Confining the equilibrium size of ¹A₁′ in two electrons on six charges 3/4 (triangle with its midpoints)

Two electrons move in the continuum around fixed point charges: X(1), X(2) and X(3) form an equilateral triangle of side 2R, and X(4), X(5) and X(6) are the midpoints of the sides opposite them, in that order. In atomic units Ĥ = h₁ + h₂ + 1/r₁₂ + C/R, with h = −∇²/2 − (3/4)/r_X(1) − (3/4)/r_X(2) − (3/4)/r_X(3) − (3/4)/r_X(4) − (3/4)/r_X(5) − (3/4)/r_X(6). Here C/R is the centres' exact repulsion, so C is 9·(9/16)/1 + 3·(9/16)/1.732 + 3·(9/16)/2 ≈ 6.881. The point group is D3h, with X(1) at (1.15, 0, 0)R and X(4) at (−0.58, 0, 0)R and the others placed by symmetry. E(R) is the lowest level in ¹A₁′ (totally symmetric). Where is its minimum, with the shape held fixed?

Bounds are rounded outwards (lower ones down, upper ones up), C is rounded down in the bound for small R, and each chord's constant term comes from its rounded slope. Gaps and the percentage come from the printed numbers, and the gaps are rounded up.

At each size, h is replaced by certified lower bounds on its levels, and 1/r₁₂ by the smaller (Q r₁₂ Q)⁻¹ on a set Q of orbital pairs. That is Bazley's lower bound on E, and it also gives a ρ below the next level. A normalized ψ of K correlated Gaussians gives the upper bound λ, with residual r = (Ĥ − λ)ψ. For a shift c that makes Ĥ + c positive, (Ĥ − E)(Ĥ − ρ)/(Ĥ + c) ≥ 0. This weighted form of Temple's inequality puts E within the gap μ(ρ + c)/(ρ − λ) of λ, for a certified μ ≥ ⟨r|(Ĥ + c)⁻¹|r⟩, rounded up far enough to cover the rounding of λ. An uncertified scan with a small basis locates the well and guides the choice of sizes. At R = 4.4, where ρ = −0.247 and c = 2.107:

K | λ | weighted gap
8 | −0.4489 | 0.0104·1.86/0.2019 ≤ 0.0959
16 | −0.4532 | 0.00280·1.86/0.2062 ≤ 0.0253
32 | −0.45435 | 0.000566·1.86/0.20735 ≤ 0.00508
64 | −0.454544 | 7.69×10⁻⁵·1.86/0.207544 ≤ 0.000690
128 | −0.4545699 | 8.88×10⁻⁶·1.86/0.2075699 ≤ 0.0000796

The well's lowest upper bound is U = −0.4545699, at R = 4.4. Other sizes, each with its own c, can do with fewer Gaussians where they lie well above that:

R | Bazley | ρ | K | λ | weighted gap | best lower bound L | seconds
2 | −0.2885 | 0.507 | 8 | −0.2713 | 0.00735·2.767/0.7783 ≤ 0.0262 | −0.2885 | 13
3.5 | −0.4523 | −0.123 | 64 | −0.446667 | 6.97×10⁻⁵·1.802/0.323667 ≤ 0.000389 | −0.447056 | 22
4.05 | −0.4587 | −0.210 | 128 | −0.4536828 | 8.41×10⁻⁶·1.822/0.2436828 ≤ 0.0000629 | −0.4537457 | 69
4.26 | −0.4635 | −0.239 | 128 | −0.4544238 | 8.55×10⁻⁶·1.856/0.2154238 ≤ 0.0000737 | −0.4544975 | 66
4.4 | −0.4589 | −0.247 | 128 | −0.4545699 | 8.88×10⁻⁶·1.86/0.2075699 ≤ 0.0000796 | −0.4546495 | 87
4.6 | −0.4596 | −0.267 | 128 | −0.4544367 | 9.22×10⁻⁶·1.888/0.1874367 ≤ 0.0000929 | −0.4545296 | 74
4.75 | −0.4579 | −0.277 | 128 | −0.4541500 | 9.17×10⁻⁶·1.925/0.1771500 ≤ 0.0000997 | −0.4542497 | 61
5.1 | −0.4562 | −0.301 | 128 | −0.453138 | 8.26×10⁻⁶·1.98/0.152138 ≤ 0.000108 | −0.453246 | 63
5.8 | −0.4532 | −0.339 | 128 | −0.450982 | 7.58×10⁻⁶·2.315/0.111982 ≤ 0.000157 | −0.451139 | 59
6 | −0.4529 | −0.348 | 128 | −0.450545 | 7.41×10⁻⁶·2.346/0.102545 ≤ 0.000170 | −0.450715 | 65
6.5 | −0.4525 | −0.366 | 128 | −0.450029 | 7.08×10⁻⁶·2.416/0.084029 ≤ 0.000204 | −0.450233 | 53
6.8 | −0.4534 | −0.376 | 128 | −0.450158 | 7.36×10⁻⁶·2.453/0.074158 ≤ 0.000244 | −0.450402 | 61
7.7 | −0.4560 | −0.398 | 128 | −0.452468 | 4.83×10⁻⁶·2.549/0.054468 ≤ 0.000227 | −0.452695 | 64
8.15 | −0.6305 | −0.554 | 32 | −0.454 | no bound | −0.6305 | 12
9.7 | −0.4678 | −0.432 | 8 | −0.4634 | 0.000868·2.679/0.0314 ≤ 0.0741 | −0.4678 | 15

Scaling lengths by R turns R²Ĥ into a kinetic energy plus R times a fixed potential, so R²E is concave and lies above its chords. Between sizes a and b, R²(E − U) is therefore at least its own chord less |U|(R − a)(b − R). Give each size with L > U the reach w = R√((L − U)/|U|), rounded down. By Cauchy–Schwarz, E stays above U between two sizes whose reaches add up to more than the step between them:

R | L − U | w | w + next w, against the step
2 | 0.1660699 | 1.2 | 1.649 > 1.5
3.5 | 0.0075139 | 0.449 | 0.621 > 0.55
4.05 | 0.0008242 | 0.172 | 0.2257 > 0.21
4.26 | 0.0000724 | 0.0537 | —
4.4 | −0.0000796 | no reach | —
4.6 | 0.0000403 | 0.0433 | 0.1693 > 0.15
4.75 | 0.0003202 | 0.126 | 0.401 > 0.35
5.1 | 0.0013239 | 0.275 | 0.778 > 0.7
5.8 | 0.0034309 | 0.503 | 1.055 > 0.2
6 | 0.0038549 | 0.552 | 1.186 > 0.5
6.5 | 0.0043369 | 0.634 | 1.285 > 0.3
6.8 | 0.0041679 | 0.651 | 1.145 > 0.9
7.7 | 0.0018749 | 0.494 | —
8.15 | −0.1759301 | no reach | —
9.7 | −0.0132301 | no reach | —

For small R, uniting the centres and dropping the electrons' repulsion (1s², charge 9/2) gives E ≥ −20.25 + 6.8805/R, which is at least 2.68 up to R = 0.3. Its reach there is 0.787, and 1.987 > 1.7 joins it to R = 2. Over R ≤ 7.7, then, E is lowest between R = 4.26 and 4.6 (±3.8%), which proves a local minimum. The chords there, rounded down to R²E ≥ 8.6086439 − 3.9569678R and 9.1462901 − 4.0791601R, keep E above −0.454706 and −0.454817, so that minimum is in [−0.454817, −0.4545699]. E is at least −0.450233 at R = 6.5 and down to −0.4634 or less at 9.7, so a barrier separates the well from the latter size. Scaling a trial function of kinetic energy T from its own size a gives E(R) ≤ T(a/R)² + (λ − T)(a/R). That is weakest between R = 6.8 and 7.7, where T = 0.4569 and 0.4833, and keeps E below −0.448 all the way. So the barrier is between 0.0043369 and 0.006817 high. The minimum is at least 0.107683 above separated centres with one 1s electron on a charge 3/4 and one 1s electron on another charge 3/4 (−9/32 − 9/32 = −0.5625). Bazley's bounds alone first exceed U at R = 3.5 and 5.8, going outwards.